Bounds on the magnetization curve of the spin-1/2 Heisenberg antiferromagnet on a 1/4-depleted triangular lattice, J = (1, 1, 3/4)

Spins 1/2 sit on an infinite triangular lattice with 1/4 of its sites removed. Its 2D cell has three sites (A1, A2, B), and B(1,0) is B shifted by (1,0) cells. Each cell's six bonds form three symmetry classes:
class 1, J₁ = 1: A1–B, A1–B(1,0), A2–B, A2–B(1,0) (making one-dimensional strands)
class 2, J₂ = 1: A1–A2(0,−1) (making dimers)
class 3, J₃ = 3/4: A1–A2 (making dimers)
H = Σ J Sᵢ·Sⱼ − h Σ Sᶻᵢ counts each bond once, with ħ = 1. Bound the ground-state energy per site e at every h ≥ 0, and the field h* at which all spins become polarized.

Decimal bounds and ranges are rounded outwards (lower ends down, upper ends up). Gaps and the trial energy's size come from the rounded bounds.

Let c₁, c₂, c₃ be the mean of ⟨S·S⟩ over each class, and m that of ⟨Sᶻ⟩, which by site letter is m = (2/3)m(A) + (1/3)m(B). Then e = (4/3)c₁ + (1/3)c₂ + (1/4)c₃ − hm. A piece with total spin T has Tᶻ ≤ T, so any rising line under its levels, plotted against T, is an operator inequality in Tᶻ. Averaged over the piece's symmetry copies, it holds for these means in any state. S₁, S₂, … are a piece's spins as listed, and a sum of spins shares its letter with its quantum number.

The bond A1–B has levels −3/4, 1/4 at T = 0, 1, so c₁ ≥ max[−3/4, m(A) + m(B) − 3/4].
The bond A1–A2(0,−1) likewise gives c₂ ≥ max[−3/4, 2m(A) − 3/4].
The bond A1–A2 likewise gives c₃ ≥ max[−3/4, 2m(A) − 3/4].
(a) On the triangle {A1, A2, B}, T = S₁+S₂+S₃ gives S₁·S₂ + S₁·S₃ + S₂·S₃ = (1/2)T(T+1) − 9/8. Its lowest level for each T is −3/4, 3/4 at T = 1/2, 3/2, and Tᶻ averages to 2m(A) + m(B). So
  2c₁ + c₃ ≥ max[−3/4, 3m(A) + (3/2)m(B) − 3/2].
(b) On the bow tie {B, A1, A2, A1(−1,0), A2(−1,0)}, K = S₂+S₃, L = S₄+S₅, M = K+L and T = S₁+M give 2S₁·M + S₄·S₅ + S₂·S₃ = T(T+1) − M(M+1) + (1/2)L(L+1) + (1/2)K(K+1) − 9/4. Its lowest level for each T is −5/2, −5/2, 5/2 at T = 1/2, 3/2, 5/2, and Tᶻ averages to 4m(A) + m(B). So
  8c₁ + 2c₃ ≥ max[−5/2, 20m(A) + 5m(B) − 10].
(c) On the 5-site piece {A1, A2(0,−1), A2, B, B(1,0)}, K = S₄+S₅, L = S₃+K, M = S₂+L and T = S₁+M give 3S₁·M + S₃·K = (3/2)T(T+1) − (3/2)M(M+1) + (1/2)L(L+1) − (1/2)K(K+1) − 3/2. Its lowest level for each T is −4, −4, 7/2 at T = 1/2, 3/2, 5/2, and Tᶻ averages to 3m(A) + 2m(B). So
  8c₁ + 3c₂ + 3c₃ ≥ max[−4, (45/2)m(A) + 15m(B) − 61/4].

Minimizing e under these, with c₁ ≤ 1/4, c₂ ≤ 1/4, c₃ ≤ 1/4, |m(A)| ≤ 1/2 and |m(B)| ≤ 1/2, gives a broken line:
h | optimal c₁, c₂, c₃ | optimal m(A), m(B) | e ≥
0 to 7/5 | −3/8, −7/12, 1/4 | 1/12, 7/24 | −91/144 − (11/72)h
7/5 to 11/4 | −11/36, −53/108, −1/36 | 7/54, 17/54 | −749/1296 − (31/162)h
11/4 to 7/2 | −3/8, −1/6, 1/4 | 7/24, 1/12 | −71/144 − (2/9)h
above 7/2 | 1/4, 1/4, 1/4 | 1/2, 1/2 | 23/48 − (1/2)h
As e is concave in h, and its slope is at least −1/2, only the corners need proof, each by a positive combination of the inequalities:
  h = 0: e = (7/36)(−c₃) + (1/9)(4c₁ + c₃) + (1/9)(8c₁ + 3c₂ + 3c₃) ≥ −7/144 − 5/36 − 4/9 = −91/144
  h = 7/5: e = (7/15)(c₁ − m(A) − m(B)) + (7/30)(c₂ − 2m(A)) + (3/20)(4c₁ + c₃) + (1/30)(8c₁ + 3c₂ + 3c₃) ≥ −7/20 − 7/40 − 3/16 − 2/15 = −203/240
  h = 11/4: e = (2/3)(c₁ − m(A) − m(B)) + (1/3)(c₂ − 2m(A)) + (1/12)(4c₁ + 2c₃ − 6m(A) − 3m(B)) + (1/12)(4c₁ + c₃) ≥ −1/2 − 1/4 − 1/4 − 5/48 = −53/48
  h = 7/2: e = (2/3)(c₁ − m(A) − m(B)) + (1/3)(c₂ − 2m(A)) + (1/12)(−c₃) + (1/6)(4c₁ + 2c₃ − 6m(A) − 3m(B)) ≥ −1/2 − 1/4 − 1/48 − 1/2 = −61/48

Trial states give upper bounds. In the cone state the spins have azimuth 0° at A1, 0° at A2, 180° at B, advancing by 0° and 180° per cell along the axes, and one polar angle θ. So e ≤ −(17/48) sin²θ + (23/48) cos²θ − (1/2)h cos θ, which is least at cos θ = (3/10)h, up to 1.
State 1 has all spins up: c₁ = 1/4, c₂ = 1/4, c₃ = 1/4 and m = 1/2, so e ≤ 23/48 − (1/2)h.

The pieces are added one at a time below. Gaps are relative to 0.354, the size of the trial energy at h = 0. The last column is what the inequalities allow once e is at most the trial energy, before that is rounded.
h | e ≥ from bonds | with (a) | with (b) | with (c) | e ≤ | gap | m over its saturated value
0 | −1.438 | −0.855 | −0.688 | −0.632 | −0.354 (cone) | 79% | ≤ 0.53
0.5 | −1.438 | −0.896 | −0.750 | −0.709 | −0.372 (cone) | 95% | ≤ 0.60
1 | −1.438 | −0.938 | −0.813 | −0.785 | −0.429 (cone) | 101% | ≤ 0.68
1.5 | −1.438 | −0.980 | −0.896 | −0.865 | −0.522 (cone) | 97% | ≤ 0.75
2 | −1.438 | −1.021 | −0.980 | −0.961 | −0.654 (cone) | 87% | 0.02 to 0.83
2.5 | −1.438 | −1.105 | −1.063 | −1.057 | −0.822 (cone) | 66% | 0.15 to 0.90
3 | −1.438 | −1.188 | −1.160 | −1.160 | −1.029 (cone) | 37% | 0.26 to 0.97

Above h = 7/2 the lower bound equals the polarized state's energy, so h* ≤ 7/2. The cone is lower than that state up to h = 10/3. Small tilts εu, with u = −2, −2, 3 on A1, A2, B and reversed with each step along the second axis, do better. As Σ(uᵢ − uⱼ)² is 100, 16 and 0 by class, they change a cell's energy by ε²/2 times hΣSᵢuᵢ² − ΣJSᵢSⱼ(uᵢ − uⱼ)² = (17/2)h − 29, which is negative for h < 58/17. So 3.411 ≤ h* ≤ 3.500.